Boundary terms in a cluster bound for the Hubbard model on a chain with pentagons and four sites per cell at n = 1

Spin-½ electrons move on an infinite one-dimensional lattice with sites A, B, C and D in each cell. Each cell's bonds, with the far end's cell offset in brackets, are of three types:
  α: A–D, D–A(1)
  β: B–D, C–D
  γ: B–B(1), C–C(1)
Coordination numbers are 2 for A, 3 for B and C, and 4 for D.

  H = −Σ_bonds t T_ij + Σ_sites U d_i,

with T_ij = Σ_σ (c†_iσ c_jσ + h.c.), n_i = n_i↑ + n_i↓ and d_i = n_i↑ n_i↓. Here t = 1 and U = 10. There is n = 1 electron per site, and e is the ground-state energy per site.

Take the cluster B0 C0 D0 A1 B1 D1, with sites numbered 1 to 6 in that order. Sites are named by position, so B1 is site B of cell 1. Which equalities between the means of equivalent operators raise its lower bound on e most, starting from equal weights?

Bounds are rounded outwards (lower ones down, upper ones up). Gaps and percentages come from the printed numbers.

Averaging a ground state over the lattice's symmetries keeps its energy and gives equivalent terms equal means. The equivalent sites are B ~ C. So if a cluster operator h has the same total coefficient, for each type of term, as one cell of H − μ Σ n_i, then 4e − 4μ = ⟨h⟩, which is at least the lowest level λ of h over all sectors of particle number and Sᶻ. Each bound has its own best μ, and a cluster's means refer to a mixture of the lowest states of h with the right density. The cluster has the bonds α 34 46, β 13 23 56, γ 15. Equal weights give
  h = −(T_34 + T_46) − (2/3)(T_13 + T_23 + T_56) − 2 T_15 + 10 d_4 + (20/3)(d_1 + d_2 + d_5) + 5(d_3 + d_6) − μ[n_4 + (2/3)(n_1 + n_2 + n_5) + 0.5(n_3 + n_6)],
and e ≥ −0.7553 at μ ≈ 4.82. The largest sector has 400 states. Some of the means that should agree are (uncertified)
  d_1 0.095, d_2 0.020, d_5 0.095;
  T_34 0.542, T_46 0.851;
  T_13 0.230, T_23 0.735, T_56 0.229.

Upper bounds come from trial states. Uncorrelated sites, filled at random so as to minimize just the on-site terms, have energy 0. A Hartree–Fock state (local spins up to 0.48, a net spin of 0.07 per site) gives e ≤ −0.2689. Matrix-product states of bond dimension 16, 40 and 100 give e ≤ −0.2907, −0.3168 and −0.3276. A gap is the distance from a lower bound to −0.3276, relative to the energy 0.3276 gained over the uncorrelated sites.

If operators F and G are equivalent in the lattice, a multiple of F − G may be added to h, and the best one forces ⟨F⟩ = ⟨G⟩. We write S_i for the spin at i, X_ij = Σ_σ (c†_iσ c_jσ + h.c.) n_i,−σ and Y_ij = Σ_σ (c†_iσ c_jσ + h.c.)(n_i,−σ − n_j,−σ)². For the five types of operator whose means disagree most, among simple ones on up to three orbitals, imposing just the most violated relation gives
  n_6 S_1·S_3 − n_6 S_2·S_3, with mean 0.573: e ≥ −0.7175;
  S_1·S_3 − S_2·S_3, with mean 0.571: e ≥ −0.7175;
  n_2 S_5·S_6 − n_5 S_2·S_3, with mean 0.570: e ≥ −0.7177;
  n_2 S_1·S_3 − n_1 S_2·S_3, with mean 0.570: e ≥ −0.7176;
  n_4 S_1·S_3 − n_4 S_2·S_3, with mean 0.570: e ≥ −0.7176.
Each step below makes such trials and keeps the best, reoptimizing all coefficients. An arrow is a translation, and ~ another symmetry.
step | F | G | their sites | ⟨F⟩, ⟨G⟩ before | both after | lower bound | its rise as a share of the starting gap
1 | S_1·S_3 | S_2·S_3 | B0 D0 ~ C0 D0 | −0.020, −0.591 | −0.068 | −0.7175 | 8.8%
2 | Y_23 | Y_56 | C0 D0 ~ B1 D1 | 0.266, 0.152 | 0.198 | −0.7157 | 0.4%
3 | n_2 d_5 | n_5 d_2 | C0 B1 ~ B1 C0 | 0.095, 0.005 | 0.045 | −0.6519 | 15%
4 | X_15 | X_51 | B0 B1 ~ B1 B0 | 0.792, 0.510 | 0.626 | −0.6359 | 3.7%
5 | n_6 T_24 | n_6 T_14 | D1 C0 A1 ~ D1 B0 A1 | 0.100, −0.098 | −0.037 | −0.6306 | 1.2%
6 | X_23 | X_13 | C0 D0 ~ B0 D0 | 0.252, 0.111 | 0.163 | −0.6250 | 1.3%
7 | T_16 | T_26 | B0 D1 ~ C0 D1 | 0.023, −0.120 | 0.002 | −0.6238 | 0.3%
8 | n_2 n_6 | n_3 n_5 | C0 D1 ~ D0 B1 | 1.066, 0.987 | 1.016 | −0.6189 | 1.1%
9 | n_2 n_3 | n_5 n_6 | C0 D0 ~ B1 D1 | 1.066, 0.968 | 0.993 | −0.6092 | 2.3%

At step 3 the largest mismatch, 0.096 between S_4·S_16 and S_4·S_26 (with S_ij = ½ c†_i σ c_j + h.c. (σ being the Pauli matrices)), would have gained 0.0045, against 0.0638 for the one kept. Steps 1, 2, 3, 4, 5, 6, 7, 8 and 9 bring in operators that h did not contain. Rounded to three decimals, the final certificate, at μ = 4.054, adds to h
  0.079(S_1·S_3 − S_2·S_3) + 0.44(Y_23 − Y_56) + 6.069(n_2 d_5 − n_5 d_2) + 0.132(X_15 − X_51) + 0.097(n_6 T_24 − n_6 T_14) + 0.096(X_23 − X_13) + 0.039(T_16 − T_26) + 0.976(n_2 n_6 − n_3 n_5) + 0.958(n_2 n_3 − n_5 n_6).
With 0, 1, 2, … electrons the lowest levels are about 0.00, −5.10, −9.98, −13.40, −16.25, −18.653, −18.653, −18.652, −15.70, −11.40, −6.57, 0.09, 7.57. The proved minimum gives e ≥ [−18.6532 + 4.054 × 4]/4 = −0.6093. A separate certificate, not shown, has less rounded coefficients, and its own minimum over all particle numbers gives −0.6092.

Optimizing the weights of H's terms imposes 9 relations and gives −0.6062. Whole families, with P_ij = c†_i↑ c†_i↓ c_j↓ c_j↑ + h.c. and R_kij = c†_k↑ c†_k↓ (c_i↓ c_j↑ + c_j↓ c_i↑) + h.c., add to that:
family | more relations | lower bound | share of that gap closed
+ S_k·S_ij | 30 | −0.5965 | 3.5%
+ n_k S_i·S_j | 30 | −0.5966 | 3.4%
+ S_i·S_j | 7 | −0.5969 | 3.3%
+ d_k S_i·S_j | 30 | −0.5970 | 3.3%
+ X_ij | 18 | −0.6011 | 1.8%
+ d_k T_ij | 30 | −0.6018 | 1.6%
+ n_k T_ij | 30 | −0.6018 | 1.6%
+ P_ij | 7 | −0.6019 | 1.5%
+ n_i n_j | 7 | −0.6023 | 1.4%
+ Y_ij | 7 | −0.6024 | 1.4%
+ R_kij | 30 | −0.6025 | 1.3%
+ n_k n_i n_j | 8 | −0.6027 | 1.3%
+ T_ij | 4 | −0.6029 | 1.2%
+ n_i d_j | 18 | −0.6034 | 1.0%
+ the families on up to two orbitals together | 75 | −0.5926 | 4.9%
The first eight families' largest mismatches at the optimized weights are S_2·S_36 0.163 against S_5·S_36 −0.001; n_6 S_3·S_5 0.048 against n_3 S_2·S_6 −0.435; S_3·S_5 0.049 against S_2·S_6 −0.433; d_2 S_1·S_6 0.002 against d_1 S_2·S_6 −0.026; X_61 0.079 against X_62 −0.072; d_6 T_24 0.009 against d_6 T_14 −0.018; n_4 T_35 0.005 against n_4 T_26 −0.134; P_56 0.013 against P_23 0.006.
The family d_i d_j, with seven relations, gains next to nothing alone and has no row. The last row took 8 s from a warm start, and the nine chosen relations reach 90% of its gain over their starting point.

The gap 0.2650 of the best bound splits among the terms of H by the difference of their uncertified means:
term | coefficient per site | mean in the bound | in the best trial state | part of the gap
d_i on A | 2.5 | 0.0435 | 0.0228 | −0.052
d_i on B and C | 5 | 0.0599 | 0.0309 | −0.145
d_i on D | 2.5 | 0.0332 | 0.0370 | 0.010
T_ij on α bonds | −0.5 | 0.7128 | 0.4563 | 0.128
T_ij on β bonds | −0.5 | 0.2168 | 0.3362 | −0.060
T_ij on γ bonds | −0.5 | 1.2373 | 0.4702 | 0.384

Result: −0.5926 ≤ e ≤ −0.3276, a gap of 81%. The lower bound comes from adding the families on up to two orbitals together, by a separate certificate that is not shown. The best mean-field energy found, −0.2689, is too high by 0.0587 to 0.3237.